An image state outside a metal in a pressing field

The image charge is 1, so v = 0.25/z. In atomic units H = −½ d²/dz² + V on the continuum z > 0, with a hard wall at 0 and V = −v + 0.0005z. Enclose E, the lowest level.

Bounds are rounded outwards (lower ones down, upper ones up), and coefficients so as to lower each tangent and raise the parabola; even an exact value may get a small safety margin. Gaps and percentages come from the printed numbers.

Since V ≥ −0.25/z, the Coulomb level with no nodes, n = 1, gives E ≥ −0.25²/(2·1²) = −1/32. V is convex in 1/z, so it lies above its tangent at z = 3.9, 0.00389 − 0.2577/z. Hence E ≥ 0.00389 − 0.2577²/(2·1²) ≥ −0.02932. V is concave in z², so it lies below the parabola −0.04368 + 0.0002572z² that touches at z = 8.2. Its frequency is ω = √0.0005144, so E ≤ −0.04368 + 1.5ω ≤ −0.00965.

The positive function ψ = z (z + 300)^(174) exp(−0.83z) has
  Hψ/ψ = V − 0.34445 + 0.25/z + 145/(z + 300) − 15051/(z + 300)².
Interval arithmetic shows that this exceeds −0.0285 everywhere, so by Barta's theorem E does too.
Some values, each from the unrounded v:
z | V | tangent | parabola | Hψ/ψ
0.2 | −1.25 | −1.28 | −0.0437 | −0.02835
0.6 | −0.416 | −0.426 | −0.0436 | −0.02835
1 | −0.250 | −0.254 | −0.0434 | −0.02835
3 | −0.0818 | −0.0820 | −0.0414 | −0.02834
4 | −0.0605 | −0.0605 | −0.0396 | −0.02834
6 | −0.0387 | −0.0391 | −0.0344 | −0.02833
9 | −0.0233 | −0.0247 | −0.0228 | −0.02833
10 | −0.0200 | −0.0219 | −0.0180 | −0.02833
30 | 0.00667 | −0.00470 | 0.188 | −0.02827

Temple's E ≥ ⟨H⟩ − variance/(ρ − ⟨H⟩) needs a floor ρ under all but one level. The tangent at z = 12, with n = 2, gives 0.01199 − 0.3221²/(2·2²) ≥ −0.00098. That is used as ρ. The trial φ = z (1 + 0.04z)exp(−0.29z) has Hφ = z (−0.02885 − 0.001682z)exp(−0.29z) + (V + 0.25/z)φ, so ⟨H⟩ ≈ 0.033076 − 0.064295 + 0.002896 = −0.028323, the first term being kinetic, with variance 3.73e-7. Subtracting 3.73e-7/0.0273 gives E ≥ −0.02834.

Lehmann's and Ritz's bounds from z (1 + (α − 0.25)z)exp(−αz), with a geometric sequence of α chosen afresh in each row. The moments (uncertified) are Ritz's, and the variance is that of the mixture with the highest Temple bound. Gaps are relative to the last ⟨v⟩.
functions | first α | ratio | ⟨z⟩ | ⟨v⟩ | variance | lower | upper | gap/⟨v⟩ | seconds, given the α
1 | 0.29 | – | 5.79 | 0.0643 | 3.7e-7 | −0.028337 | −0.028323 | 2.1e-4 | 0.007
2 | 0.24 | 1.2 | 5.68 | 0.0653 | 6.0e-8 | −0.02833515 | −0.02833427 | 1.3e-5 | 0.009
3 | 0.24 | 1.2 | 5.68 | 0.0652 | 1.5e-10 | −0.0283346925 | −0.0283346875 | 7.7e-8 | 0.01

So −0.0283346925 ≤ E ≤ −0.0283346875. Half of the variance comes from z < 13 with one function, and from z < 27 with 3. Relative to ⟨v⟩, the earlier lower bounds fall short of the best upper one by 4.5% (Coulomb), 1.5% (tangent) and 0.25% (Barta).

Varying the pressing field:
the pressing field | tangent | parabola | lower | upper
0.000175 | −0.03058 | −0.01235 | −0.030212 | −0.030211
0.00035 | −0.0299 | −0.01087 | −0.029193 | −0.029192
0.0005 | −0.02932 | −0.00965 | −0.028335 | −0.028334
0.0007 | −0.02854 | −0.00809 | −0.027210 | −0.027209
0.0014 | −0.02589 | −0.00295 | −0.023412 | −0.023411